A four-state model of the C1–C2 π bond order in 4-aminophenol, bounded by hand

4-Aminophenol, C₆H₇NO, is the planar ring C(OH)–CH–CH–C(NH₂)–CH–CH, numbered 1 to 6 in that order, with O7 on C1 and N8 on C4. The ring atoms lie on a circle in the yz plane, with z pointing from its centre to C1 and numbers increasing from +z towards +y, and outside bonds are radial (120° angles within substituents, O–H turned towards the next ring atom). It has C1–C2 = 1.41, C2–C3 = 1.40, C3–C4 = 1.41, C4–C5 = 1.41, C5–C6 = 1.40, C6–C1 = 1.39, C1–O7 = 1.36, C4–N8 = 1.39, O–H = 0.97, C–H = 1.09 and N–H = 1.01 Å. Take the Coulomb Hamiltonian Ĥ of 10 π electrons (48 more are frozen) in 8 orbitals: π₁² π₂² π₃² π₄² π₅² of Hartree–Fock (RHF) in cc-pVDZ, and the 3 virtual π combinations closest to the STO-3G space. A is the C1–C2 π bond order, ½(u†v + v†u) summed over spin, for their atomic p_x orbitals u and v. Atomic orbitals are the valence STO-3G functions, projected on the active orbitals and Löwdin-orthogonalized.

Keep only the RHF determinant Φ and the normalized parts π₄² → π₆² of ĤΦ, π₅ → π₆ of AΦ and π₄ π₅ → π₆ π₇ of ĤΦ. In that order, rounding defines a finite model. With rows separated by semicolons, the energy above Φ's, in 0.01 Eh, is
H = [0, 8, 0, 9; 8, 66, 0, 0; 0, 0, 33, 0; 9, 0, 0, 73],
and A = 0.63 + 0.01B, with
B = [0, 0, 16, 0; 0, −4, 0, 0; 16, 0, −14, −19; 0, 0, −19, −26].
Enclose ⟨B⟩ in the lowest eigenvector ψ of H, whose eigenvalue is E₀. Bounds are rounded outwards.

The bounds on s² and 2sΔ, and the second proof's energy U, are rounded up before they are used. Widths and the percentage come from the printed numbers.

Without its first row and column, H has Gershgorin discs that start at 66, 33 and 73. By interlacing, its second eigenvalue is at least β = 33. The discs of B give −49 ≤ B ≤ 21. A trial vector with mean energy U and variance σ² is within an angle of ψ whose sine s obeys s² ≤ σ²/(σ² + (β − U)²). If B has mean b and variance Δ² in it, splitting ψ along and across it gives b − 2sΔ − s²(b + 49) ≤ ⟨B⟩ ≤ b + 2sΔ + s²(21 − b).

Φ itself has U = b = 0, σ² = 8² + 9² = 145 and Δ² = 16² = 256. So s² ≤ 145/(145 + 33²) ≈ 0.118, 2sΔ ≤ 11.0, and ⟨B⟩ lies in [−17, 14].

First-order perturbation theory gives (1, −8/66, 0/33, −9/73), and 20 times that rounds to v = (20, −2, 0, −2). Then v·v = 408, Hv = (−34, 28, 0, 34) and Bv = (0, 8, 358, 52), so U = −804/408 ≈ −1.97059, σ² = 3096/408 − U² ≈ 3.7050, b = −120/408 ≈ −0.294 and Δ² = 130932/408 − b² ≈ 320.8. So s² ≤ 3.7050/(3.7050 + 34.971²) ≈ 0.00303, 2sΔ ≤ 1.98, and ⟨B⟩ lies in [−2.5, 1.8].

Correcting each entry but the first by its residual over H_ii − U gives (20, −2 − 24.1/68, 0/35, −2 − 30.1/75), and 5 times that rounds to v = (100, −12, 0, −12). Then v·v = 10288, Hv = (−204, 8, 0, 24) and Bv = (0, 48, 1828, 312), so U = −20784/10288 ≈ −2.0202177, σ² = 42256/10288 − U² ≈ 0.026030, b = −4320/10288 ≈ −0.420 and Δ² = 3441232/10288 − b² ≈ 334.3. So s² ≤ 0.026030/(0.026030 + 35.02²) ≈ 2.13×10⁻⁵, 2sΔ ≤ 0.169, and ⟨B⟩ lies in [−0.59, −0.25].

A second proof needs no gap. If H + λB − L is positive, its mean in ψ gives λ⟨B⟩ ≥ L − E₀ ≥ L − U, with U = −2.02021 from the last v. Each L is just under the lowest eigenvalue of H + λB, found numerically, at the best of 12 round λ of each sign. For λ = 0.005 and L = −2.02293 that matrix is [2.02293, 8, 0.08, 9; 8, 68.00293, 0, 0; 0.08, 0, 34.95293, −0.095; 9, 0, −0.095, 74.89293]. Eliminating from the last row up, exactly but shown rounded, leaves [0.941386, 8, 0.091416; 8, 68.00293, 0; 0.091416, 0, 34.952809], then [0.941147, 8; 8, 68.00293], and finally 0.941147 − 8²/68.00293 ≈ 1×10⁻⁵. All pivots are positive, so ⟨B⟩ ≥ (−2.02293 + 2.02021)/0.005 = −0.544.

For λ = −0.005 and L = −2.01875 that matrix is [2.01875, 8, −0.08, 9; 8, 68.03875, 0, 0; −0.08, 0, 35.08875, 0.095; 9, 0, 0.095, 75.14875]. Eliminating from the last row up, exactly but shown rounded, leaves [0.940888, 8, −0.091377; 8, 68.03875, 0; −0.091377, 0, 35.08863], then [0.94065, 8; 8, 68.03875], and finally 0.94065 − 8²/68.03875 ≈ 9×10⁻⁶. All pivots are positive, so ⟨B⟩ ≤ (−2.01875 + 2.02021)/(−0.005) = −0.292.

The second proof's interval is 1.3 times narrower than the first proof's best. Together they put ⟨B⟩ in [−0.544, −0.292], and this model's ⟨A⟩ in [0.62456, 0.62708]. Diagonalization (uncertified) gives E₀ = −2.02060, a second eigenvalue of 33.0 against β = 33, and ⟨B⟩ = −0.418, of whose size the width is 60%. With all ¹A′ states of these orbitals, ⟨A⟩ would be 0.595; the bounds cover neither the truncation nor the rounding.